Building the Kantorovich potential of three electrons on 8 sites of a square lattice

A finite lattice model has three electrons, at most one per site. The sites are A (2,0), B (0,1), C (1,1), D (2,1), E (3,1), F (1,2), G (2,2), H (3,2):

      A
  B C D E
    F G H

The Coulomb pair energy 60/r is rounded to w = 60, 42, 30, 27, 20, 19 at squared distances r² = 1, 2, 4, 5, 9, 10. The mean occupations are ρ = A 0.6, B 0.6, C 0.4, D 0.4, E 0.2, F 0.2, G 0.2, H 0.4. A plan is a mixture of configurations (lists of occupied sites) with these means, and V is the least mean repulsion of any plan. No quantum state with these occupations has less.

The pair energies are
   B  C  D  E  F  G  H
A 27 42 60 42 27 30 27
B    60 30 20 42 27 19
C       60 30 60 42 27
D          60 42 60 42
E             27 42 60
F                60 30
G                   60

Given any potential u on the sites, call a configuration's repulsion minus its sum of u its net energy. If c is the lowest of the 56 net energies, averaging gives V ≥ c + Σ u_i ρ_i. Start from the Fermi–Amaldi potential, 2/3 of Σ_{j≠i} w_ij ρ_j, rounded: u = A 58, B 52, C 82, D 85, E 74, F 74, G 80, H 57. The lowest is CEG, with c = 114 − 82 − 74 − 80 = −122, so V ≥ −122 + 201.2 = 79.2.

If every lowest configuration has at most k electrons in a set S, but ρ(S) > k, raising u on S by δ gains δ(ρ(S) − k), until a fuller configuration ties. Each step scans many sets for an S with a large gain. It lists the configurations that are lowest, then one that ties with them soonest and its present net energy.
1. S = ABCD has ρ = 2 but gets 1 from CEG. ABG has 2 there, at 84 − 58 − 52 − 80 = −106, so δ = 16. Now u = (74, 68, 98, 101, 74, 74, 80, 57), c = −138, V ≥ 95.2.
2. S = ADEFH has ρ = 1.8 but gets 1 from ABG, ACG, CEG. BDH has 2 there, at 91 − 68 − 101 − 57 = −135, so δ = 3. Now u = (77, 68, 98, 104, 77, 77, 80, 60), c = −141, V ≥ 97.6.
3. S = F has ρ = 0.2 but gets none from ABG, ACG, BDH, CEG. AEF has 1 there, at 96 − 77 − 77 − 77 = −135, so δ = 6. Now u = (77, 68, 98, 104, 77, 83, 80, 60), c = −141, V ≥ 98.8.
4. S = ABCDE has ρ = 2.2 but gets 2 from ABG, ACG, AEF, BDF, BDH, CEF, CEG. BDE has 3 there, at 110 − 68 − 104 − 77 = −139, so δ = 2. Now u = (79, 70, 100, 106, 79, 83, 80, 60), c = −145, V ≥ 99.2.
5. S = ABCFH has ρ = 2.2 but gets at most 2 from ABG, ACG, AEF, BDE, BDF, BDH, CEF, CEG. ACH has 3 there, at 96 − 79 − 100 − 60 = −143, so δ = 2. Now u = (81, 72, 102, 106, 79, 85, 80, 62), c = −149, V ≥ 99.6.
6. S = ABCDE has ρ = 2.2 but gets 2 from ABG, ACG, ACH, AEF, BDF, BDH, CEF. ACE has 3 there, at 114 − 81 − 102 − 79 = −148, so δ = 1. Now u = (82, 73, 103, 107, 80, 85, 80, 62), c = −151, V ≥ 99.8.

The lowest configurations can now be mixed into ρ, and such a plan attains the bound:
probability | configuration | repulsion | sum of u
0.2 | ABG | 27 + 30 + 27 = 84 | 235
0.2 | ACE | 42 + 42 + 30 = 114 | 265
0.2 | ACH | 42 + 27 + 27 = 96 | 247
0.2 | BDF | 30 + 42 + 42 = 114 | 265
0.2 | BDH | 30 + 19 + 42 = 91 | 242
Hence V = 0.2·84 + 0.2·114 + 0.2·96 + 0.2·114 + 0.2·91 = 99.8, which is 50.92 below the mean field, Σ_{i<j} w_ij ρ_i ρ_j = 150.72. Relative to that 50.92, the gap was 40% initially, 9.0% after step 1, 2.0% after step 3 and 0.39% after step 5.